Solvable potentials from below for a three-term power-law potential in three dimensions

(a) A particle in three dimensions has H = −∇² + V with V = r − 1/r + 6/r² (ħ²/2m = 1). E₀ < E₁ < … are its levels among radial states. Bound the first levels from below, each by its own solvable potential, and enclose the spacing E₁ − E₀.
(b) A particle in three dimensions has H = −∇² + V with V = r − 1/r + 10/r² (ħ²/2m = 1). E₀ < E₁ < … are its levels with angular momentum ℓ = 1. The rest is as in (a).
(c) A particle in three dimensions has H = −∇² + V with V = r − 1/r + 14/r² (ħ²/2m = 1). E₀ < E₁ < … are its levels with angular momentum ℓ = 2. The rest is as in (a).

Bounds are rounded outwards (lower ones down, upper ones up). Percentages and bounds on E₁ − E₀ come from the rounded numbers as printed.

(a) Here ∇²ψ = ψ″ + 2ψ′/r, with weight r².

By the min–max principle, V ≥ V₀ + C everywhere puts each level at least C above the matching level of V₀. The best V₀ can differ for each n.

Level n = 0. The Kratzer potential V₀ = 6/r² − 8/r has levels eₙ = −16/(n + 3)². Since
  r(V − V₀ − 132/25) = r² − 132r/25 + 7 = (r − 66/25)² + 19/625 ≥ 0
min–max gives E₀ ≥ −16/9 + 132/25 = 788/225.

Level n = 1. The Kratzer potential V₀ = 6/r² − 12/r has levels eₙ = −36/(n + 3)². Since
  r(V − V₀ − 53/8) = r² − 53r/8 + 11 = (r − 53/16)² + 7/256 ≥ 0
min–max gives E₁ ≥ −9/4 + 53/8 = 35/8.

Level n = 2. With the same comparison to V₀ = 6/r² − 12/r, min–max gives E₂ ≥ −36/25 + 53/8 = 1037/200.

Upper bounds. The eigenvalues of H on any two-dimensional subspace, its Ritz values, lie above E₀ and E₁ in turn. Take φ = r^(9/2) e^(−2r) and the orthogonal χ = (r − 3)φ. Matrix elements are taken as (g, Hh) = ∫(g′h′ + Vgh). Averaging over the normalized φ², ⟨rⁿ⁺¹⟩/⟨rⁿ⟩ = (n + 12)/4, so ⟨1/r²⟩ = 8/55, ⟨1/r⟩ = 4/11, ⟨r⟩ = 3, ⟨r²⟩ = 39/4 and ⟨r³⟩ = 273/8. Then
  (φ, Hφ) = ⟨r + 4 − 19/r + 105/(4r²)⟩ = 3 + 4 − 76/11 + 42/11 = 43/11
  (φ, Hχ) = ⟨r² + r − 33 + 351/(4r) − 315/(4r²)⟩ = 39/4 + 3 − 33 + 351/11 − 126/11 = 9/44
  (χ, Hχ) = ⟨r³ − 2r² − 38r + 793/4 − 711/(2r) + 945/(4r²)⟩ = 273/8 − 39/2 − 114 + 793/4 − 1422/11 + 378/11 = 349/88
  ‖χ‖² = ⟨r² − 6r + 9⟩ = 39/4 − 18 + 9 = 3/4
The Ritz values solve (E − 43/11)(E − 349/66) = 27/484, so E₀ ≤ 607/132 − √((91/132)² + 27/484) < 3.87 and E₁ ≤ 607/132 + √((91/132)² + 27/484) < 5.33.

So 3.50 ≤ E₀ ≤ 3.87 and 4.37 ≤ E₁ ≤ 5.33, which gives 0.50 ≤ E₁ − E₀ ≤ 1.83. Numerically (not certified) the levels are 3.851, 5.293 and 6.572, so the lower bounds 3.50, 4.37 and 5.18 miss by 24%, 64% and 97% of the first spacing.

(b) Writing ψ = rYf(r), with Y a spherical harmonic, makes f a radial function in 5 dimensions, with ∇²f = f″ + 4f′/r and weight r⁴.

Level n = 0. The Kratzer potential V₀ = 10/r² − 32/(3r) has levels eₙ = −256/(9(n + 4)²). Since
  r(V − V₀ − 31/5) = r² − 31r/5 + 29/3 = (r − 31/10)² + 17/300 ≥ 0
min–max gives E₀ ≥ −16/9 + 31/5 = 199/45.

Level n = 1. The Kratzer potential V₀ = 10/r² − 16/r has levels eₙ = −64/(n + 4)². Since
  r(V − V₀ − 240/31) = r² − 240r/31 + 15 = (r − 120/31)² + 15/961 ≥ 0
min–max gives E₁ ≥ −64/25 + 240/31 = 4016/775.

Level n = 2. The Kratzer potential V₀ = 10/r² − 16/r has levels eₙ = −64/(n + 4)². Since
  r(V − V₀ − 23/3) = r² − 23r/3 + 15 = (r − 23/6)² + 11/36 ≥ 0
min–max gives E₂ ≥ −16/9 + 23/3 = 53/9.

Upper bounds. Take φ = r^(9/2) e^(−2r) and the orthogonal χ = (r − 7/2)φ. Averaging over the normalized φ², ⟨rⁿ⁺¹⟩/⟨rⁿ⟩ = (n + 14)/4, so ⟨1/r²⟩ = 4/39, ⟨1/r⟩ = 4/13, ⟨r⟩ = 7/2, ⟨r²⟩ = 105/8 and ⟨r³⟩ = 105/2. Then
  (φ, Hφ) = ⟨r + 4 − 19/r + 121/(4r²)⟩ = 7/2 + 4 − 76/13 + 121/39 = 371/78
  (φ, Hχ) = ⟨r² + r/2 − 35 + 405/(4r) − 847/(8r²)⟩ = 105/8 + 7/4 − 35 + 405/13 − 847/78 = 53/312
  (χ, Hχ) = ⟨r³ − 3r² − 155r/4 + 945/4 − 476/r + 5929/(16r²)⟩ = 105/2 − 315/8 − 1085/8 + 945/4 − 1904/13 + 5929/156 = 413/78
  ‖χ‖² = ⟨r² − 7r + 49/4⟩ = 105/8 − 49/2 + 49/4 = 7/8
The Ritz values solve (E − 371/78)(E − 236/39) = 2809/85176, so E₀ ≤ 281/52 − √((101/156)² + 2809/85176) < 4.74 and E₁ ≤ 281/52 + √((101/156)² + 2809/85176) < 6.08.

So 4.42 ≤ E₀ ≤ 4.74 and 5.18 ≤ E₁ ≤ 6.08, which gives 0.44 ≤ E₁ − E₀ ≤ 1.66. Numerically (not certified) the levels are 4.727, 6.047 and 7.247, so the lower bounds 4.42, 5.18 and 5.88 miss by 23%, 66% and 104% of the first spacing.

(c) Writing ψ = r²Yf(r), with Y a spherical harmonic, makes f a radial function in 7 dimensions, with ∇²f = f″ + 6f′/r and weight r⁶.

Level n = 0. The Kratzer potential V₀ = 14/r² − 15/r has levels eₙ = −225/(4(n + 5)²). Since
  r(V − V₀ − 187/25) = r² − 187r/25 + 14 = (r − 187/50)² + 31/2500 ≥ 0
min–max gives E₀ ≥ −9/4 + 187/25 = 523/100.

Level n = 1. The Kratzer potential V₀ = 14/r² − 20/r has levels eₙ = −100/(n + 5)². Since
  r(V − V₀ − 26/3) = r² − 26r/3 + 19 = (r − 13/3)² + 2/9 ≥ 0
min–max gives E₁ ≥ −25/9 + 26/3 = 53/9.

Level n = 2. With the same comparison to V₀ = 14/r² − 20/r, min–max gives E₂ ≥ −100/49 + 26/3 = 974/147.

Upper bounds. Take φ = r^(13/2) e^(−5r/2) and the orthogonal χ = (r − 4)φ. Averaging over the normalized φ², ⟨rⁿ⁺¹⟩/⟨rⁿ⟩ = (n + 20)/5, so ⟨1/r²⟩ = 25/342, ⟨1/r⟩ = 5/19, ⟨r⟩ = 4, ⟨r²⟩ = 84/5 and ⟨r³⟩ = 1848/25. Then
  (φ, Hφ) = ⟨r + 25/4 − 67/(2r) + 225/(4r²)⟩ = 4 + 25/4 − 335/38 + 625/152 = 843/152
  (φ, Hχ) = ⟨r² + 9r/4 − 61 + 787/(4r) − 225/r²⟩ = 84/5 + 9 − 61 + 3935/76 − 625/38 = 49/380
  (χ, Hχ) = ⟨r³ − 7r²/4 − 145r/2 + 1833/4 − 1038/r + 900/r²⟩ = 1848/25 − 147/5 − 290 + 1833/4 − 5190/19 + 1250/19 = 10263/1900
  ‖χ‖² = ⟨r² − 8r + 16⟩ = 84/5 − 32 + 16 = 4/5
The Ritz values solve (E − 843/152)(E − 10263/1520) = 2401/115520, so E₀ ≤ 18693/3040 − √((1833/3040)² + 2401/115520) < 5.53 and E₁ ≤ 18693/3040 + √((1833/3040)² + 2401/115520) < 6.77.

So 5.23 ≤ E₀ ≤ 5.53 and 5.88 ≤ E₁ ≤ 6.77, which gives 0.35 ≤ E₁ − E₀ ≤ 1.54. Numerically (not certified) the levels are 5.517, 6.749 and 7.888, so the lower bounds 5.23, 5.88 and 6.62 miss by 23%, 71% and 103% of the first spacing.